O(3) quantum rotors on the square lattice

Each site of the infinite square lattice has a unit vector n with 3 components, whose squared angular momentum L² has levels l(l + 1). A site has 4 neighbours.
H = ½ Σ L_i² − ½ Σ_⟨ij⟩ n_i·n_j.
Bound the ground-state energy per site, e.

Bounds are rounded outwards (lower ones down, upper ones up). Gaps come from the printed bounds.

Write the coupling as −n·γn, where the matrix γ has 1/4 on bonds. Then −1 ≤ γ ≤ 1, and dropping L² gives e ≥ −1. Next give each bond the share |γ_ij| of its ends' kinetic energy. Its ground state is rotation invariant, and there it is |γ_ij| times the pendulum L² − 2 cos θ, with cos θ = n_i·n_j, which is tridiagonal on the zonal harmonics C_l, since cos θ C_l = ((l + 1)C_(l+1) + l C_(l−1))/(2l + 1). Its off-diagonal entries are negative, so putting any positive numbers in place of the C_l bounds it by the least ratio of a row's value to its C_l. Successive ratios C_l/C_(l−1) = 0.279, 0.124, 0.0751, 1, 1, … give at least −0.558. The shares add up to ½ per site, so e ≥ −0.279.

Completing a square gives L_i² ≥ div F_i − F_i² for any tangent field F_i. For a matrix B = b(γ), let F_i be the part of (Bn)_i tangent to the sphere, and s = n_i·(Bn)_i. Then L_i² ≥ 2(B_ii − s) + s² − (Bn)_i², and s² − 2s ≥ −1. What is left of H is a quadratic form in unit vectors, which its extreme eigenvalue bounds, so
e ≥ tr b − 1/2 − ½ max(b² + 2γ),
with the trace taken per site and the maximum over −1 ≤ γ ≤ 1. Closed walks give tr γ² = 4/4² = 1/4, tr γ⁴ = 36/4⁴ and tr γ⁶ = 400/4⁶, while tr γ = tr γ³ = tr γ⁵ = 0.
b = 1.381 − 0.724γ has tr b = 1.381 and b² + 2γ = 1.907161 + 0.000312γ + 0.524176γ² ≤ 2.4317, so e ≥ −0.335.
b = 1.457 − 0.764γ − 0.3γ² has tr b = 1.382 and b² + 2γ = 2.122849 − 0.226296γ − 0.290504γ² + 0.4584γ³ + 0.09γ⁴ ≤ 2.1545, so e ≥ −0.196.
b = 1.446 − 0.691γ − 0.284γ² − 0.169γ³ has tr b = 1.375 and b² + 2γ = 2.090916 + 0.001628γ − 0.343847γ² − 0.09626γ³ + 0.314214γ⁴ + 0.095992γ⁵ + 0.028561γ⁶ ≤ 2.0913, so e ≥ −0.171.
The spherical model's b = √(2 − 2γ) has tr b ≥ 1.3549 by Gauss quadrature, so e ≥ −0.146, which is the spin-wave energy less 1/2, but for rounding and the error of that quadrature.

From above, independent rotors with |ψ|² = exp(κ cos θ) have ⟨cos θ⟩ = m(κ) = coth κ − 1/κ and energy ¼κm − m². At κ = 1.5, m = 0.4381 and e ≤ −0.027. Let h = 2γn. The Jastrow state |ψ|² = exp(½β Σ n·h) has, by parts, the energy (¼β − ½)⟨n·h⟩. Take β = 0.84. Given the neighbours, n·h has the mean |h|m(β|h|). As m(x)/x falls, |h| ≤ 2, and ⟨h²⟩ ≥ 1 by Griffiths' inequality, ⟨n·h⟩ ≥ ½m(1.68) ≥ 0.2383, and e ≤ −0.069. Let |ψ|² be the distribution of the directions of Gaussian vectors, each component with covariance R = (2 + 0.23 − 2γ)^(−1/2). Their correlation ρ ≥ 0.1569 across bonds gives ⟨n_i·n_j⟩ = (8/(3π))ρ ₂F₁(½, ½; 5/2; ρ²) ≥ 0.1335. The kinetic energy is ⅛ of the Fisher information under rotations, which forgetting the lengths can't raise. So it is at most ¾(R_ii (R⁻¹)_ii − 1) ≤ 0.07035, and e ≤ 0.07035 − 0.1335 ≤ −0.063.

The table collects the lower bounds, by the degree of b. Gaps to −0.069 are relative to the best trial state's |e|, 0.069.
method | e ≥ | gap | seconds
single bonds | −0.279 | 304% | –
degree 1 | −0.335 | 386% | 0.007
degree 2 | −0.196 | 184% | 0.01
degree 3 | −0.171 | 148% | 0.01
degree 5 | −0.155 | 125% | 0.02
degree 8 | −0.149 | 116% | 0.05
square root | −0.146 | 112% | 0.08
So −0.146 ≤ e ≤ −0.069. Second-order perturbation theory gives −(2 × 1/4)/6 ≈ −0.083, which isn't excluded. Spin waves give −1 + 1.355 ≈ 0.36, above a trial state.
The structure factor S(k) averages to n² = 1 over the zone. For k ≠ 0, reflection positivity caps each component's susceptibility at 1/ε, with ε = 2(1 − γ(k)), and its double commutator with H is 2/3. So S(k) ≤ ½√(6/ε), whose average is at most ½√6 × 0.91. That is 1.12, which doesn't prove long-range order.

With N components, the coupling scaled as N(N − 1), and the better lower bound's gap relative to the size of the upper bound:
N | factor | e ≥ (bonds) | e ≥ (square root) | e ≤ | state | gap
2 | 1/3 | −0.0957 | −0.0673 | −0.0235 | Jastrow | 186%
5 | 10/3 | −0.907 | −0.386 | −0.241 | Gaussian | 60%
9 | 12 | −3.204 | −1.224 | −0.951 | Gaussian | 29%
16 | 40 | −10.57 | −3.84 | −3.33 | Gaussian | 15%
32 | 496/3 | −43.34 | −15.26 | −14.24 | Gaussian | 7.2%